The 5gσ level of NeH¹⁰⁺ at R = 0.8 bohr

An electron in ℝ³ has H = −½Δ − 10/r_A − 1/r_B in atomic units, with A and B fixed 0.8 apart. In ξ = (r_A+r_B)/0.8 and η = (r_B−r_A)/0.8, 5gσ has axial angular momentum m = 0, no node in ξ and 4 nodes in η. We enclose the 5gσ eigenvalue E.

Bounds are rounded outwards (lower ones down, upper ones up). Gaps and percentages come from the printed numbers, unless stated otherwise.

At R = 0 the level is the 5g state of charge 11, at −121/50. 1sσ, 2pσ, 3dσ, 4fσ and 5gσ never cross, so at large R they end at −50 (n = 1 on A), −25/2 (n = 2 on A), −50/9 (n = 3 on A), −25/8 (n = 4 on A) and −2 (n = 5 on A), 5gσ with parabolic numbers n₁ = 0, n₂ = 4. The united-atom series −121/50 − (44/1575)R² estimates −2.4379, without proof.

With E = −(25/8)p², 2r_Ar_B(H−E) splits into
X = −∂(ξ²−1)∂ + p²(ξ²−1) − 8.8ξ on ξ > 1 and Y = −∂(1−η²)∂ + p²(1−η²) − 7.2η on |η| < 1.
Let α be X's lowest eigenvalue, and β Y's fifth. Both grow with p, and they cancel at the p of 5gσ. So any p and λ with α ≥ λ ≥ −β prove E ≥ −(25/8)p², and the reverse inequalities prove the reverse.

For a lower bound take p = 0.885 and λ = −20.7, and put ν = 8.8/2p = 880/177 and x = 1.77(ξ−1). Expand in Laguerre functions, f = e^(−x/2) Σ cₖLₖ(x). X is the diagonal 3.54(k+1/2) − ν(ν−1) − 8.8, plus D†D with D = x d/dx + x/2 − 703/177. D†D is a sum of squares that link neighbouring k. Dropping the squares that reach k ≥ 4 can only lower X + 20.7. It leaves a diagonal tail ≥ 8.08 and this form, exact in the proof and rounded here:
−6.077c₀² − 2.537c₁² + 1.003c₂² + 4.543c₃² + (3.972c₀ + c₁)² + (2.972c₁ + 2c₂)² + (1.972c₂ + 3c₃)².
Gaussian elimination, here and below on the exact form, gives the pivots 9.70 (c₀), 5.67 (c₁), 2.66 (c₂), 0.385 (c₃). Each negative one counts an eigenvalue under λ, and with no negative pivot, α ≥ −20.7.

On series Σ (2l+1)uₗPₗ(η) of Legendre polynomials, Y − 20.7 has the form Σ [(2l+1)(l²+l−27.9)uₗ² + 7.2(l+1)(uₗ−uₗ₊₁)² + 0.783225(l+1)(l+2)(uₗ−uₗ₊₂)²/(2l+3)]. Dropping the squares that reach l ≥ 8 leaves a tail ≥ 44.1 and this symmetric 8×8 band matrix:
l | diagonal | to l+1 | to l+2 | pivot
0 | −20.18 | −7.2 | −0.5222 | −20.2
1 | −55.16 | −14.4 | −0.9399 | −52.6
2 | −71.64 | −21.6 | −1.343 | −67.8
3 | −58.22 | −28.8 | −1.741 | −51.5
4 | −2.821 | −36 | −2.136 | 12.8
5 | 106.6 | −43.2 | −2.530 | 11.1
6 | 279.0 | −50.4 | – | 61.3
7 | 474.4 | – | – | 412
With 4 negative pivots, β ≥ 20.7 and E ≥ −(25/8)(0.885)² ≥ −2.448.

For an upper bound keep every square, but set the coefficients with k ≥ 4 or l ≥ 8 to zero, which can only raise α and β. At p = 0.88, λ = −20.8 and ν = 5, X + 20.8 gives
−6.24c₀² − 2.72c₁² + 0.8c₂² + 4.32c₃² + (4c₀ + c₁)² + (3c₁ + 2c₂)² + (2c₂ + 3c₃)² + c₃²,
which is about −1.7 at (c₀, c₁, c₂, c₃) = (−2, 5, −5, 2), so α < −20.8. Y − 20.8 gives Σ [(2l+1)(l²+l−28)uₗ² + 7.2(l+1)(uₗ−uₗ₊₁)² + 0.7744(l+1)(l+2)(uₗ−uₗ₊₂)²/(2l+3)]:
l | diagonal | to l+1 | to l+2 | pivot
0 | −20.28 | −7.2 | −0.5163 | −20.3
1 | −55.47 | −14.4 | −0.9293 | −52.9
2 | −72.16 | −21.6 | −1.328 | −68.3
3 | −58.95 | −28.8 | −1.721 | −52.3
4 | −3.760 | −36 | −2.112 | 11.7
5 | 105.4 | −43.2 | −2.502 | 0.228
6 | 280.6 | −50.4 | – | −10479
7 | 533.8 | – | – | 540
With 5 negative pivots, β < 20.8 and E < −2.420.

Keeping N Laguerre and L Legendre terms, and tuning p, gives these bounds on E. The spreads are the distances between the two bounds on α, and on β, at the true p.
N | L | α spread | β spread | lower | upper | gap/(−E) | time
0 | 0 | – | – | −6.09 | none | – | 5 ms
2 | 6 | 7 | 0.7 | −2.85 | −1.65 | 49% | 8 ms
3 | 6 | 2 | 0.7 | −2.59 | −2.29 | 12% | 8 ms
4 | 8 | 0.07 | 0.001 | −2.4418 | −2.4336 | 0.34% | 8 ms
5 | 8 | 7×10⁻⁷ | 0.001 | −2.43903 | −2.43888 | 0.0062% | 8 ms
5 | 10 | 7×10⁻⁷ | 2×10⁻⁷ | −2.43889236 | −2.43889225 | 4.5×10⁻⁶% | 7 ms
The first row, with no squares, solves 2p + 4.4/p − 19.36/p² = −4. With long cuts but one whole group of squares omitted, the bound is −3.81 without 7.2(1−η) (56% too low), −3.29 without D†D (35% too low) and −2.484 without p²(1−η²) (1.8% too low). The estimate −2.4379 was 0.041% too high.

Uncertified, the eigenfunctions of X and Y for 5gσ have ⟨ξ⟩ = 5.052, ⟨ξ²⟩ = 28.33, ⟨η⟩ = −0.095 and ⟨η²⟩ = 0.512. So ⟨1/r_A⟩ = (5/2)(5.052 − 0.095)/(28.33 − 0.512) = 0.445, ⟨1/r_B⟩ = (5/2)(5.052 + 0.095)/(28.33 − 0.512) = 0.463. Their unrounded values give ⟨−½Δ⟩ = 2.48 and, by the virial theorem, dE/dR = −0.050.

Changing B's charge at R = 0.8, cuts that reach a gap of 0.01% before rounding give:
Z_B | p | N | L | E
0 | 0.80 | 5 | 8 | [−2.0002, −1.9999]
0.25 | 0.82 | 5 | 8 | [−2.1055, −2.1053]
0.5 | 0.84 | 5 | 8 | [−2.2138, −2.2135]
0.75 | 0.86 | 5 | 8 | [−2.3249, −2.3247]
1 | 0.88 | 5 | 8 | [−2.4391, −2.4388]
1.25 | 0.90 | 5 | 8 | [−2.5562, −2.5560]
1.5 | 0.93 | 5 | 8 | [−2.6763, −2.6761]